Sharing out the kinetic energy in H₅⁴⁺ as a piece of the face-centred cubic lattice

Nuclei 1–5, each of charge 1, are fixed at (0,0,1), (0,1,0), (1,0,0), (2,0,1) and (3,1,1), in units of 1.2/√2. An electron in ℝ³, at distances r₁, …, r₅ from them, has H = −½Δ − 1/r₁ − … − 1/r₅ in atomic units. How well do fragments of fewer than 5 nuclei bound its ground energy E from below?

Bounds are rounded outwards (lower ones down, upper ones up). Gaps, and the percentages of them closed, come from the printed bounds.

The point group is C₁, and no two sites are equivalent. The distances are
site | to 1 | to 2 | to 3 | to 4 | to 5
1 | 0 | 1.2 | 1.2 | 1.70 | 2.68
2 | 1.2 | 0 | 1.2 | 2.08 | 2.68
3 | 1.2 | 1.2 | 0 | 1.2 | 2.08
4 | 1.70 | 2.08 | 1.2 | 0 | 1.2
5 | 2.68 | 2.68 | 2.08 | 1.2 | 0

If H is an average of Hamiltonians with charges on fewer sites, E is at least the average of their ground energies, since H's ground state is a trial state for each of these fragments. Single atoms do best with charge 5 each and the weights 1/5, 1/5, 1/5, 1/5 and 1/5, which gives E ≥ −12.5. For more sites, a search with linear programs picks weights, and charges in steps of 0.5. Beyond pairs it skips some sets of sites, favouring the most spread out. Pairs are certified in spheroidal coordinates, larger fragments by Birman–Schwinger.

With nearest-neighbour pairs:
−½Δ − 2.5/r₁ − 2.5/r₂ (sites 1.2 apart) ≥ −5.694, weight 1/5
−½Δ − 2.5/r₁ − 2.5/r₃ (sites 1.2 apart) ≥ −5.694, weight 1/5
−½Δ − 2.5/r₂ − 2.5/r₃ (sites 1.2 apart) ≥ −5.694, weight 1/5
−½Δ − 2.5/r₄ − 2.5/r₅ (sites 1.2 apart) ≥ −5.694, weight 2/5
The charges add up: (1/5)(2.5) + (1/5)(2.5) = 1 on {1}; (1/5)(2.5) + (1/5)(2.5) = 1 on {2}; (1/5)(2.5) + (1/5)(2.5) = 1 on {3}; (2/5)(2.5) = 1 on {4}; (2/5)(2.5) = 1 on {5}. So E ≥ −(1/5)(5.694) − (1/5)(5.694) − (1/5)(5.694) − (2/5)(5.694) ≥ −5.694.

With all pairs:
−½Δ − 2.5/r₁ − 2.5/r₃ (sites 1.2 apart) ≥ −5.694, weight 1/5
−½Δ − 2.5/r₁ − 2.5/r₅ (sites 2.68 apart) ≥ −4.101, weight 1/5
−½Δ − 2.5/r₂ − 2.5/r₄ (sites 2.08 apart) ≥ −4.462, weight 2/5
−½Δ − 2.5/r₃ − 2.5/r₅ (sites 2.08 apart) ≥ −4.462, weight 1/5
The charges add up: (1/5)(2.5) + (1/5)(2.5) = 1 on {1}; (2/5)(2.5) = 1 on {2}; (1/5)(2.5) + (1/5)(2.5) = 1 on {3}; (2/5)(2.5) = 1 on {4}; (1/5)(2.5) + (1/5)(2.5) = 1 on {5}. So E ≥ −(1/5)(5.694) − (1/5)(4.101) − (2/5)(4.462) − (1/5)(4.462) ≥ −4.637.

With triples:
−½Δ − 1.5/r₁ − 1.5/r₂ − 2/r₄ (sites 1.2, 1.70, 2.08 apart) ≥ −3.926, weight 3/11
−½Δ − 1.5/r₁ − 1.5/r₃ − 2/r₅ (sites 1.2, 2.68, 2.08 apart) ≥ −3.560, weight 13/33
−½Δ − 1.5/r₂ − 1/r₃ − 1.5/r₄ (sites 1.2, 2.08, 1.2 apart) ≥ −3.051, weight 4/55
−½Δ − 2/r₂ − 1.5/r₃ − 2/r₄ ≥ −4.779, weight 8/55
−½Δ − 1.5/r₂ − 1.5/r₃ − 2/r₅ (sites 1.2, 2.68, 2.08 apart) ≥ −3.560, weight 13/165
−½Δ − 2/r₂ − 1.5/r₄ − 1.5/r₅ (sites 2.08, 2.68, 1.2 apart) ≥ −3.560, weight 2/55
The charges add up: (3/11)(1.5) + (13/33)(1.5) = 1 on {1}; (3/11)(1.5) + (4/55)(1.5) + (8/55)(2) + (13/165)(1.5) + (2/55)(2) = 1 on {2}; (13/33)(1.5) + (4/55)(1) + (8/55)(1.5) + (13/165)(1.5) = 1 on {3}; (3/11)(2) + (4/55)(1.5) + (8/55)(2) + (2/55)(1.5) = 1 on {4}; (13/33)(2) + (13/165)(2) + (2/55)(1.5) = 1 on {5}. So E ≥ −(3/11)(3.926) − (13/33)(3.560) − (4/55)(3.051) − (8/55)(4.779) − (13/165)(3.560) − (2/55)(3.560) ≥ −3.801.

With quadruples:
−½Δ − 1/r₁ − 1/r₂ − 1/r₃ − 1.5/r₅ (sites 1.2, 1.2, 2.68, 1.2, 2.68, 2.08 apart) ≥ −2.966, weight 1/10
−½Δ − 1.5/r₁ − 1/r₂ − 1.5/r₃ − 2/r₅ ≥ −4.427, weight 3/20
−½Δ − 1.5/r₁ − 1.5/r₂ − 1.5/r₄ − 1/r₅ (sites 1.2, 1.70, 2.68, 2.08, 2.68, 1.2 apart) ≥ −3.950, weight 1/5
−½Δ − 1.5/r₁ − 1.5/r₃ − 1/r₄ − 1/r₅ (sites 1.2, 1.70, 2.68, 1.2, 2.08, 1.2 apart) ≥ −3.883, weight 1/20
−½Δ − 1.5/r₁ − 1.5/r₃ − 1/r₄ − 1.5/r₅ ≥ −4.163, weight 1/5
−½Δ − 1.5/r₂ − 1/r₃ − 1.5/r₄ (sites 1.2, 2.08, 1.2 apart) ≥ −3.051, weight 3/10
The charges add up: (1/10)(1) + (3/20)(1.5) + (1/5)(1.5) + (1/20)(1.5) + (1/5)(1.5) = 1 on {1}; (1/10)(1) + (3/20)(1) + (1/5)(1.5) + (3/10)(1.5) = 1 on {2}; (1/10)(1) + (3/20)(1.5) + (1/20)(1.5) + (1/5)(1.5) + (3/10)(1) = 1 on {3}; (1/5)(1.5) + (1/20)(1) + (1/5)(1) + (3/10)(1.5) = 1 on {4}; (1/10)(1.5) + (3/20)(2) + (1/5)(1) + (1/20)(1) + (1/5)(1.5) = 1 on {5}. So E ≥ −(1/10)(2.966) − (3/20)(4.427) − (1/5)(3.950) − (1/20)(3.883) − (1/5)(4.163) − (3/10)(3.051) ≥ −3.693.

All 5 nuclei together, with 8 Sturmian shells each, give −3.510 ≤ E ≤ −3.499 in 2.3 s. Gaps are measured from −3.499.
fragments | site sets tried | lower | gap/(−E) | previous gap closed | added time
atoms | 5 | −12.5 | 257% | – | –
nearest-neighbour pairs | 5 | −5.694 | 63% | 76% | 0.2 s
all pairs | 10 | −4.637 | 33% | 48% | 0.3 s
triples | 7 | −3.801 | 8.6% | 73% | 26 s
quadruples | 4 | −3.693 | 5.5% | 36% | 31 s

By weight, the chosen pairs are 2.02 apart, against 1.72 over all 10 pairs. Searching again without one pair takes −4.637 to −4.811 for {3,5}, −4.791 for {2,4}, −4.714 for {1,3} and −4.714 for {1,5}. The pair bound lets each fragment choose its own state, with these uncertified moments:
state | ⟨−½Δ⟩ | ⟨1/r⟩ at 1 | ⟨1/r⟩ at 2 | ⟨1/r⟩ at 3 | ⟨1/r⟩ at 4 | ⟨1/r⟩ at 5
{1,3}, charges 2.5, 2.5 | 2.97 | 1.73 | – | 1.73 | – | –
{1,5}, charges 2.5, 2.5 | 2.94 | 1.41 | – | – | – | 1.41
{2,4}, charges 2.5, 2.5 | 2.78 | – | 1.45 | – | 1.45 | –
{3,5}, charges 2.5, 2.5 | 2.78 | – | – | 1.45 | – | 1.45
all 5 | 1.1 | 0.982 | 0.898 | 1.23 | 0.935 | 0.549
On average they pay 2.85 of kinetic energy for 7.49 of attraction, where the real state pays 1.1 for 4.6.

The nuclei repel by at least 6.463, so the −5.694 from nearest-neighbour pairs, unlike the atoms' bound, puts this geometry above −0.5, the energy of hydrogen and 4 distant bare nuclei.